The order of the low levels of He₃⁴⁺ (isosceles triangle with apex angle 30°, R = 1.25 bohr)

Two electrons move in the continuum around fixed nuclei: He(1) and He(3) are each a distance R from He(2), at an angle of 30°, where R = 1.25. In atomic units Ĥ = h₁ + h₂ + 1/r₁₂, with h = −∇²/2 − 2/r_He(1) − 2/r_He(2) − 2/r_He(3). Energies omit the nuclear repulsion, 4/0.647 + 2·4/1.25 ≈ 12.582. The point group is C2v, with He(1) at (0, 0.32, −0.40), He(2) at (0, 0, 0.80) and He(3) at (0, −0.32, −0.40). Levels are numbered 1¹A₁, 2¹A₁, … in each sector. How much of their order can be proved?

Bounds are rounded outwards (lower ones down, upper ones up). Gaps come from the printed numbers.

The states of h below −0.92 are counted by the eigenvalues above 1 of its Birman–Schwinger kernel. Expanding that in 1950 Sturmians, with a bound on the rest, shows that eigenvalue number 30 is at most 0.96, so there are only 29: 12×a₁ + 7×b₂ + 7×b₁ + 3×a₂. Gaussian orbitals |i⟩ approximate those, and 4×a₁ + 2×b₂ + 2×b₁ + a₂ more allow for correlation. Bounds on their residuals prove h ≥ Σ eᵢ|i⟩⟨i| − 0.92(1 − P), where P projects on all 38. These are the main ones used below, with their radius about the centre of charge, their mean inverse distance from each kind of centre (which shows where they sit) and their e:

orbital | √⟨r²⟩ | ⟨1/r_He(1)⟩ | ⟨1/r_He(2)⟩ | e
1a₁ | 0.715 | 2.06 | 0.97 | −7.033
2a₁ | 1.03 | 1.00 | 2.08 | −4.752
1b₂ | 1.08 | 1.43 | 0.77 | −3.859
1b₁ | 1.29 | 0.94 | 0.78 | −3.230
3a₁ | 1.8 | 0.83 | 0.58 | −2.672
4a₁ | 1.7 | 0.76 | 0.86 | −2.259
2b₂ | 1.8 | 0.71 | 0.75 | −2.145
2b₁ | 1.9 | 0.62 | 0.67 | −1.984
5a₁ | 2.4 | 0.53 | 0.70 | −1.957

Without repulsion a configuration has its bare energy, the sum of its e. A state with an electron outside P is only known to lie above −7.033 − 0.92 = −7.953, a ceiling on every bound from these orbitals. Bazley's projection restores part of the repulsion: by Cauchy–Schwarz, 1/r₁₂ is at least the operator that is (Q r₁₂ Q)⁻¹ on a set Q of configurations and 0 elsewhere, so that replacement lowers every level. Here Q holds all 1444 products, and the true Ĥ in the same space gives upper bounds (18 s). Each gap is relative to the level's distance below the one-electron ion at −7.028.

level | leading configuration (uncertified) | its bare energy | lower | upper | gap
1¹A₁ | (1a₁)² 97% | −7.033 − 7.033 = −14.066 | −12.702 | −12.609 | 1.7%
1³A₁ | 1a₁ 2a₁ over 99% | −7.033 − 4.752 = −11.785 | −10.998 | −10.980 | 0.46%
2¹A₁ | 1a₁ 2a₁ 96% | −7.033 − 4.752 = −11.785 | −10.743 | −10.672 | 1.9%
1³B₂ | 1a₁ 1b₂ 98% | −7.033 − 3.859 = −10.892 | −10.021 | −9.996 | 0.84%
1¹B₂ | 1a₁ 1b₂ 93% | −7.033 − 3.859 = −10.892 | −9.743 | −9.662 | 3.1%
1³B₁ | 1a₁ 1b₁ 98% | −7.033 − 3.230 = −10.263 | −9.489 | −9.470 | 0.78%
1¹B₁ | 1a₁ 1b₁ 95% | −7.033 − 3.230 = −10.263 | −9.371 | −9.327 | 1.9%
2³A₁ | 1a₁ 3a₁ 96% | −7.033 − 2.672 = −9.705 | −9.067 | −9.049 | 0.89%
3¹A₁ | 1a₁ 3a₁ 90% | −7.033 − 2.672 = −9.705 | −8.985 | −8.941 | 2.3%
3³A₁ | 1a₁ 4a₁ 93% | −7.033 − 2.259 = −9.292 | −8.651 | −8.618 | 2.1%
4¹A₁ | 1a₁ 4a₁ 72% | −7.033 − 2.259 = −9.292 | −8.650 | −8.609 | 2.6%
2³B₂ | 1a₁ 2b₂ 95% | −7.033 − 2.145 = −9.178 | −8.597 | −8.569 | 1.8%
2¹B₂ | 1a₁ 2b₂ 89% | −7.033 − 2.145 = −9.178 | −8.573 | −8.535 | 2.5%
4³A₁ | 1a₁ 5a₁ 95% | −7.033 − 1.957 = −8.990 | −8.527 | −8.511 | 1.1%
5¹A₁ | 1a₁ 5a₁ 82% | −7.033 − 1.957 = −8.990 | −8.496 | −8.459 | 2.6%
2³B₁ | 1a₁ 2b₁ 95% | −7.033 − 1.984 = −9.017 | −8.464 | −8.438 | 1.8%
2¹B₁ | 1a₁ 2b₁ 93% | −7.033 − 1.984 = −9.017 | −8.452 | −8.421 | 2.2%

The same calculation puts every other level at −8.371 or above, so exactly 9·1 + 8·3 = 33 states lie lower, counting each level's spin and spatial degeneracy. The proved order is 1¹A₁ < 1³A₁ < 2¹A₁ < 1³B₂ < 1¹B₂ < 1³B₁ < 1¹B₁ < 2³A₁ < 3¹A₁ < {3³A₁, 4¹A₁} < {2³B₂, 2¹B₂} < 4³A₁ < {5¹A₁, 2³B₁, 2¹B₁}, with chains of overlapping enclosures in braces. Within braces, 5¹A₁ lies below 2¹B₁. Repulsion puts 5¹A₁ below 2¹B₁, although 1a₁ 5a₁ starts 0.027 above 1a₁ 2b₁.

Separate Temple–Lehmann bounds with correlated Gaussians narrow 1¹A₁ to [−12.6160658, −12.6160497], 1³A₁ to [−10.9816766, −10.9816554] and 1³B₂ to [−9.9983791, −9.9982822].

Where one configuration makes up at least half of both a triplet and a singlet of the same symmetry, the best of these enclosures test Hund's rule. The means are those of the pure configuration in each spin:

configuration | levels | ⟨r₁₂⟩ | ⟨1/r₁₂⟩ | singlet − triplet | lower level
1a₁ 2a₁ | 1³A₁, 2¹A₁ | 1.39, 1.15 | 0.815, 1.16 | [0.2386554, 0.3096766] | triplet
1a₁ 1b₂ | 1³B₂, 1¹B₂ | 1.27, 1.00 | 0.921, 1.37 | [0.2552822, 0.3363791] | triplet
1a₁ 1b₁ | 1³B₁, 1¹B₁ | 1.42, 1.27 | 0.822, 1.02 | [0.099, 0.162] | triplet
1a₁ 3a₁ | 2³A₁, 3¹A₁ | 1.71, 1.66 | 0.688, 0.847 | [0.064, 0.126] | triplet
1a₁ 4a₁ | 3³A₁, 4¹A₁ | 1.70, 1.67 | 0.699, 0.781 | [−0.032, 0.042] | undecided
1a₁ 2b₂ | 2³B₂, 2¹B₂ | 1.89, 1.87 | 0.635, 0.703 | [−0.004, 0.062] | undecided
1a₁ 5a₁ | 4³A₁, 5¹A₁ | 2.41, 2.40 | 0.493, 0.546 | [0.015, 0.068] | triplet
1a₁ 2b₁ | 2³B₁, 2¹B₁ | 1.95, 1.94 | 0.606, 0.641 | [−0.014, 0.043] | undecided